A conformal image of the disc, of degree 13 and with twofold symmetry

The region is the image of |z| < 1 under f = z + z³/3 + z⁵/5 + z⁷/14 + z⁹/18 + z¹¹/44 + z¹³/52. Bound the lowest eigenvalue λ of the continuum −∇² with a hard wall.

Bounds are rounded outwards (lower ones down, upper ones up). Gaps and percentages come from the printed bounds.

Here f′ = 1 + z² + z⁴ + z⁶/2 + z⁸/2 + z¹⁰/4 + z¹²/4. As (1 − z²)f′ = 1 − z⁶/2 − z¹⁰/4 − z¹⁴/4 has a positive real part, f is close-to-convex and so one-to-one (Kaplan). Pulled back to the disc, with z = r exp(iθ), the problem is −∇²ψ = λ|f′|²ψ. The area is π(1 + 1/3 + 1/5 + 1/28 + 1/36 + 1/176 + 1/208) ≤ 1.60732π, so with j = 2.4048255…, Faber–Krahn gives λ ≥ j²/1.60732 ≥ 3.598. The trial state 1 − r² gives λ ≤ 1/(1/6 + 1/60 + 1/210 + 1/2016 + 1/3960 + 1/27456 + 1/43680) ≤ 5.294. The torsion function solves −∇²w₁ = |f′|² term by term:

source | term of w₁ | ∫source×w₁/π
1 | (1 − r²)/4 | 0.1561814
r⁴ | (1 − r⁶)/36 | 0.0280957
r⁸ | (1 − r¹⁰)/100 | 0.0116958
r¹²/4 | (1 − r¹⁴)/784 | 0.0016057
r¹⁶/4 | (1 − r¹⁸)/1296 | 0.0010163
r²⁰/16 | (1 − r²²)/7744 | 0.0001754
r²⁴/16 | (1 − r²⁶)/10816 | 0.0001284
2r² × cos 2θ | (r² − r⁴)/6 × cos 2θ | 0.0216106
2r⁶ × cos 2θ | (r² − r⁸)/30 × cos 2θ | 0.0091125
r¹⁰ × cos 2θ | (r² − r¹²)/140 × cos 2θ | 0.0025207
r¹⁴/2 × cos 2θ | (r² − r¹⁶)/504 × cos 2θ | 0.0008015
r¹⁸/4 × cos 2θ | (r² − r²⁰)/1584 × cos 2θ | 0.0002776
r²²/8 × cos 2θ | (r² − r²⁴)/4576 × cos 2θ | 0.0001019
2r⁴ × cos 4θ | (r⁴ − r⁶)/10 × cos 4θ | 0.0049451
r⁸ × cos 4θ | (r⁴ − r¹⁰)/84 × cos 4θ | 0.0013638
r¹² × cos 4θ | (r⁴ − r¹⁴)/180 × cos 4θ | 0.0008657
r¹⁶/4 × cos 4θ | (r⁴ − r¹⁸)/1232 × cos 4θ | 0.0001497
r²⁰/4 × cos 4θ | (r⁴ − r²²)/1872 × cos 4θ | 0.0001098
r⁶ × cos 6θ | (r⁶ − r⁸)/28 × cos 6θ | 0.0006095
r¹⁰ × cos 6θ | (r⁶ − r¹²)/108 × cos 6θ | 0.0003888
r¹⁴/2 × cos 6θ | (r⁶ − r¹⁶)/440 × cos 6θ | 0.0001349
r¹⁸/4 × cos 6θ | (r⁶ − r²⁰)/1456 × cos 6θ | 0.0000496
r⁸ × cos 8θ | (r⁸ − r¹⁰)/36 × cos 8θ | 0.0002451
r¹²/2 × cos 8θ | (r⁸ − r¹⁴)/264 × cos 8θ | 0.0000847
r¹⁶/2 × cos 8θ | (r⁸ − r¹⁸)/520 × cos 8θ | 0.0000621
r¹⁰/2 × cos 10θ | (r¹⁰ − r¹²)/88 × cos 10θ | 0.0000371
r¹⁴/2 × cos 10θ | (r¹⁰ − r¹⁶)/312 × cos 10θ | 0.0000272
r¹²/2 × cos 12θ | (r¹² − r¹⁴)/104 × cos 12θ | 0.0000132

The last column adds up to m₁ ≤ 0.24241. The disc with the same torsional rigidity πm₁ has a lower level (Kohler-Jobin), so λ ≥ j²/√(8m₁) ≥ 4.1528. Iterate −∇²wₙ₊₁ = |f′|²wₙ exactly, with mₙ = ∫|f′|²wₙ/π and m₀ = area/π. Then wₙ has the energy m₂ₙ₋₁/m₂ₙ, an upper bound, and the variance m₂ₙ₋₂/m₂ₙ − (m₂ₙ₋₁/m₂ₙ)². From below, Payne–Rayner's (∫ψ)² ≥ (4π/λ)∫ψ² gives λ²ⁿ⁺¹ ≥ 4/m₂ₙ, and Temple can use λ₂ ≥ 7.19, twice Faber–Krahn's bound (Krahn–Szegő).

n | m₂ₙ₋₁ | m₂ₙ | variance | Payne–Rayner | Temple | upper | Temple's gap/upper | time so far
1 | 0.2424099 | 0.04820939 | 8.057 | 4.3615 | 1.301 | 5.0283 | 74% | 9 ms
2 | 0.009915537 | 0.002055526 | 0.184 | 4.5480 | 4.746 | 4.824 | 1.6% | 60 ms
3 | 0.0004271741 | 8.885307×10⁻⁵ | 0.0205 | 4.6213 | 4.7990 | 4.8077 | 0.18% | 0.2 s

The best mixtures of the first two, three and four iterates put λ in [4.765, 4.813], [4.8036, 4.8051] and [4.805006, 4.805012]. Against the last upper bound, Faber–Krahn is 25% too low, and Kohler-Jobin 14%.